A moment bootstrap for the t–J model on the square tube at n = 1/2

Spin-½ electrons move on an infinite one-dimensional lattice with sites A, B, C and D in each cell, and the operators c are projected so that no site is doubly occupied. Each cell's bonds, with the far end's cell offset in brackets, are of two types:
  α (legs): A–A(1), B–B(1), C–C(1), D–D(1), with t = 1, J = 0.4
  β (rungs): A–B, A–D, B–C, C–D, with t = 2, J = 1.6
Each site has four bonds.

  H = Σ_bonds [−t T_ij + J(S_i·S_j − (1/4) n_i n_j)],

with T_ij = Σ_σ (c†_iσ c_jσ + h.c.), n_i = n_i↑ + n_i↓ and S_i the spin at i. There are n = 1/2 electrons per site, or 2 per cell, and e is the ground-state energy per site. Which families of operators raise the lower bound on e most?

Bounds on e are rounded outwards (lower ones down, upper ones up), and a tiny safety margin can shift even round values. Gaps and percentages come from the rounded bounds.

For any operators O_a, the matrix ⟨O_a† O_b⟩ is positive semidefinite. The expectation values (moments) of a ground state averaged over the symmetries of H obey this. So the least energy of all symmetric moments that do, and that have the given density, is a lower bound, which a sum of squares certifies. Sites are named by position, so B1 is site B of cell 1. The equation of motion
  [c↑(A1), H] = −[c↑(A0) + c↑(A2)] − 2 [c↑(B1) + c↑(D1)] − 0.1 [n(A0) + n(A2)] c↑(A1) + 0.2([S(A0) + S(A2)]·σ c(A1))↑ + 0.5 n(A1) [c↑(A0) + c↑(A2)] − (S(A1)·σ [c(A0) + c(A2)])↑ − 0.4 [n(B1) + n(D1)] c↑(A1) + 0.8([S(B1) + S(D1)]·σ c(A1))↑ + n(A1) [c↑(B1) + c↑(D1)] − 2(S(A1)·σ [c(B1) + c(D1)])↑
suggests which O to try, with σ the Pauli matrices.

Positive density matrices on single bonds, kept throughout, give e ≥ −3.0001. At that optimum the amplitudes g = ⟨c†_i↑ c_j↑⟩ around a site have Σg² = 4 × 0.250² ≈ 0.250, above Pauli's limit ⟨n↑⟩(1 − ⟨n↑⟩) = 0.250 × 0.750 ≈ 0.188. Operators are taken from windows: those of radius 0 to 4, counted in bonds, around the site A0 hold 1, 5, 12, 20 and 28 sites. Taking as O every c_i and c†_i in the largest window gives −2.1262. That optimum has Σg² = 2 × 0.132² + 2 × 0.147² ≈ 0.078. The site is empty, spin up or spin down with probabilities 0.500, 0.250 and 0.250, and Cauchy–Schwarz limits Σg² to 0.500 × 0.250 ≈ 0.125. With windows of radius 0, 1, 2, 3 and 4 this bound is −3.0001, −2.4423, −2.2007, −2.1357 and −2.1262.

Upper bounds come from trial states. Uncorrelated sites, filled at random, have energy −0.125. A Fermi sea with one fixed spin direction on each site (a net spin of 0.25 per site) gives e ≤ −1.3183. Matrix-product states of bond dimension 16, 40 and 100 give e ≤ −1.6723, −1.6811 and −1.6821. A gap is the distance from a lower bound to −1.6821, relative to the energy −0.125 + 1.6821 = 1.5571 gained over the uncorrelated sites.

Each round now tries every remaining family and keeps the best. One-site operators fill the window of radius 4, and the others that of radius 3, which has 32 bonds. Here a pair i, j is a bond; l is two bonds from i; ñ_i = n_i − 2/3. Adjoints and all spin components are included. The 5-site ρ is the density matrix of the sites A0 B0 C0 D0 A1. Trials above a size limit were skipped. Each entry is the rise of the rounded lower bound, in percent of the distance 0.4441 from −2.1262 to the upper bound, and 0 stands for anything under 0.05.
family | new moments at first | round 1 | round 2 | round 3
{n_i, S_i, c†_i c_j} | 235 | 16.3 | 1.1 | 1.4
c_i c_j | 72 | 0 | 0 | 0
ñ_i c_j | 159 | 17.5 | 2.7 | not tried
S_i c_j | 257 | 82.5 | kept | kept
S_i S_j | 101 | 0 | 0 | 0
ñ_i ñ_j | 38 | 0 | 0 | 0
ñ_i c_l | 333 | 0.5 | 0.6 | not tried
S_i c_l | 572 | 2.2 | 5.2 | kept
S_i S_l | 225 | 0 | 0 | 0
5-site ρ | 294 | 58.0 | 3.4 | 3.1
Once S_i c_j is in, the gain from S_i c_l grows from 2.2% to 5.2%. Most of what 5-site ρ offered in round 1 is also supplied by S_i c_j. Most of what {n_i, S_i, c†_i c_j} offered in round 1 is also supplied by S_i c_j.

In the ladder each row adds to those above it. The last columns are some uncertified means at one optimum. Sums and limits use their unrounded values.
added | moments | largest matrix | seconds for this solve alone | lower bound | gap | T_ij on α | S_i·S_j on α | T_ij on β | S_i·S_j on β | n_i n_j on β | Σg² | its Cauchy–Schwarz limit
bonds only | 7 | 2 | <0.1 | −3.0001 | 85% | 1.000 | 0.000 | 1.000 | 0.000 | 0.000 | 0.250 | 0.125
c_i | 28 | 28 | <0.1 | −2.1262 | 29% | 0.527 | −0.177 | 0.587 | −0.155 | 0.207 | 0.078 | 0.125
S_i c_j | 285 | 92 | 0.8 | −1.7596 | 5.0% | 0.228 | −0.035 | 0.638 | −0.089 | 0.166 | 0.057 | 0.125
S_i c_l | 1280 | 196 | 22 | −1.7365 | 3.5% | 0.200 | −0.032 | 0.635 | −0.094 | 0.170 | 0.055 | 0.125
5-site ρ | 1511 | 196 | 21 | −1.7229 | 2.6% | 0.213 | −0.035 | 0.631 | −0.091 | 0.159 | 0.055 | 0.125

From the bound −1.7229 after round 3, leaving out c_i costs 0.1613; S_i c_j costs 0.0785; S_i c_l costs 0.0218; 5-site ρ costs 0.0136.

The gap 0.0408 of the best bound splits among the terms of H by the difference of their uncertified means:
term | coefficient per site | mean in the bound | in the best trial state | part of the gap
T_ij on α bonds | −1 | 0.2129 | 0.0644 | 0.149
S_i·S_j on α bonds | 0.4 | −0.0354 | −0.0202 | 0.006
n_i n_j on α bonds | −0.1 | 0.2414 | 0.2508 | −0.001
T_ij on β bonds | −2 | 0.6310 | 0.6815 | −0.101
S_i·S_j on β bonds | 1.6 | −0.0913 | −0.1024 | −0.018
n_i n_j on β bonds | −0.4 | 0.1586 | 0.1445 | 0.006

Result: −1.7229 ≤ e ≤ −1.6821, a gap of 2.6%. The best mean-field energy found, −1.3183, is too high by 0.3638 to 0.4046.